8 to 65 nucleons held together by a nuclear force without exchange

N identical fermions move in the three-dimensional continuum at zero total momentum, with H = Σpᵢ²/2m + Σv(rᵢⱼ) over all pairs and v(r) = −51.5 exp(−(r/1.6)²). Units are MeV and fm, with ħ²/m = 41.47. They have four spin–isospin states. Bound the bottom E of the spectrum when these hold 2 + 2 + 2 + 2, 5 + 5 + 5 + 4, 6 + 6 + 6 + 6 or 17 + 16 + 16 + 16 particles.

Bounds are rounded outwards (lower ones down, upper ones up), with each boson energy in the summary rounded up. Gaps come from the printed numbers.

Pairs. At zero total momentum H is the sum over pairs of ap² + v with a = 82.94/N (Hall–Post), so an even pair is above that operator's lowest even level, and an odd pair above its lowest odd one (0 if there is none). Even pairs outnumber odd ones by at most Σ(column − row) over the Young diagram whose columns are the spin populations.
Stars. H is also half the sum, over each choice of a central particle, of the others moving independently around it in ap² + v with a = 41.47/(N − 1) (Lévy-Leblond). They must fill its levels by Pauli's rule. Let Fₙ be the sum of the lowest n states; labels such as 1p count the levels within a partial wave. A spin state with n particles then contributes [(N − n)Fₙ + nFₙ₋₁]/2.
Upper bounds come from determinants of oscillator orbitals, the lowest being exp(−r²/2s), filled in the order x, y, z, xx, xy, xz, yy, …. With Q quanta, their internal kinetic energy is 41.47(Q + (3/2)(N − 1))/2s, and their potential energy is a sum of Talmi integrals Iₖ, the means of v in the densities r²ᵏ exp(−r²/2s). As v is concave in r², any tangent α + λr² lies above it, and that solvable problem bounds E from the same side (envelope theory).

N = 2 + 2 + 2 + 2. At a ≈ 10.37 the even and odd levels are at least −16.32 and −0.47. The diagram gives 8, so at least 10 of the 28 pairs are odd, and E ≥ 18 × (−16.32) + 10 × (−0.47) ≥ −298.5. At a ≈ 5.924 the lowest states are at or above −23.32 (1s) and −8.22 (1p ×3), so E ≥ 12 F₂ + 4 F₁ = 12 × (−31.54) + 4 × (−23.32) ≥ −471.8. The determinant has Q = 4 and ⟨H⟩ = 300.6575/s + (33/2)I₀ + 7I₁ + (9/2)I₂. At s = 0.751, I₀, I₁, … ≈ −25.767, −16.239, −10.234, so ⟨H⟩ ≈ 400.34 − 584.88 and E ≤ −184.5. The tangent at r = 1.53 has α ≈ −39.51 and λ ≈ 8.062, so E ≤ 28α + 14.5√(663.52λ) ≤ −45.7.

N = 5 + 5 + 5 + 4. At a ≈ 4.365 the even and odd levels are at least −26.73 and −12.80. The diagram gives −9, so at least 90 of the 171 pairs are odd, and E ≥ 81 × (−26.73) + 90 × (−12.80) ≥ −3318. At a ≈ 2.304 the lowest states are at or above −32.82 (1s), −21.64 (1p ×3) and −13.06 (2s), so E ≥ 21 F₅ + 15 F₄ + 2 F₃ = 21 × (−110.80) + 15 × (−97.74) + 2 × (−76.10) ≥ −3946. The determinant has Q = 18 and ⟨H⟩ = 933.075/s + (3783/64)I₀ + (591/8)I₁ + (699/32)I₂ + (45/4)I₃ + (315/64)I₄. At s = 0.378, I₀, I₁, … ≈ −34.934, −26.969, −20.821, −16.074, −12.409, so ⟨H⟩ ≈ 2468.5 − 4754.0 and E ≤ −2285. The tangent at r = 1.26 has α ≈ −44.88 and λ ≈ 10.82, so E ≤ 171α + 45√(1575.86λ) ≤ −1798.

N = 6 + 6 + 6 + 6. At a ≈ 3.456 the even and odd levels are at least −29.12 and −16.19. The diagram gives −24, so at least 150 of the 276 pairs are odd, and E ≥ 126 × (−29.12) + 150 × (−16.19) ≥ −6098. At a ≈ 1.803 the lowest states are at or above −34.79 (1s), −24.63 (1p ×3), −16.46 (2s) and −15.35 (1d ×5), so E ≥ 36 F₆ + 12 F₅ = 36 × (−140.49) + 12 × (−125.14) ≥ −6560. The determinant has Q = 28 and ⟨H⟩ = (20735/16)/s + (2691/32)I₀ + (899/8)I₁ + (541/16)I₂ + (215/8)I₃ + (603/32)I₄. At s = 0.329, I₀, I₁, … ≈ −36.542, −29.070, −23.126, −18.397, −14.635, so ⟨H⟩ ≈ 3939.0 − 7891.8 and E ≤ −3952. The tangent at r = 1.23 has α ≈ −45.375 and λ ≈ 11.141, so E ≤ 276α + 62.5√(1990.56λ) ≤ −3216.

N = 17 + 16 + 16 + 16. At a = 1.276 the even and odd levels are at least −37.26 and −28.45. The diagram gives −400, so at least 1240 of the 2080 pairs are odd, and E ≥ 840 × (−37.26) + 1240 × (−28.45) ≥ −66577. At a ≈ 0.6480 the lowest states are at or above −41.16 (1s), −34.59 (1p ×3), −28.70 (2s), −28.31 (1d ×5), −22.99 (2p ×3) and −22.33 (1f ×7), so E ≥ 24 F₁₇ + 82 F₁₆ + 24 F₁₅ = 24 × (−473.47) + 82 × (−451.14) + 24 × (−428.81) ≥ −58649. The determinant has Q = 135 and ⟨H⟩ = 4789.785/s + ⟨V⟩. At s = 0.177, ⟨H⟩ ≈ 27060.93 − 68839.87 and E ≤ −41778. The tangent at r = 1.06 has α ≈ −47.7777 and λ ≈ 12.9704, so E ≤ 2080α + 231√(5391.1λ) ≤ −38293.

Summary. The first bound puts every pair in the even level. The gap is between the best lower bound and the upper one, relative to the size of the lower bound.
N | no Pauli rule | parity | stars | upper bound | gap
2 + 2 + 2 + 2 | −457.0 | −298.5 | −471.8 | −184.5 | 38% (parity)
5 + 5 + 5 + 4 | −4571 | −3318 | −3946 | −2285 | 31% (parity)
6 + 6 + 6 + 6 | −8038 | −6098 | −6560 | −3952 | 35% (parity)
17 + 16 + 16 + 16 | −77501 | −66577 | −58649 | −41778 | 29% (stars)
Subtracting the energy of a Gaussian state of as many bosons proves that antisymmetry costs at least −298.5 + 447.9 = 149.4 for N = 8, −3318 + 4555 = 1237 for N = 19, −6098 + 8019 = 1921 for N = 24 and −58649 + 77466 = 18817 for N = 65.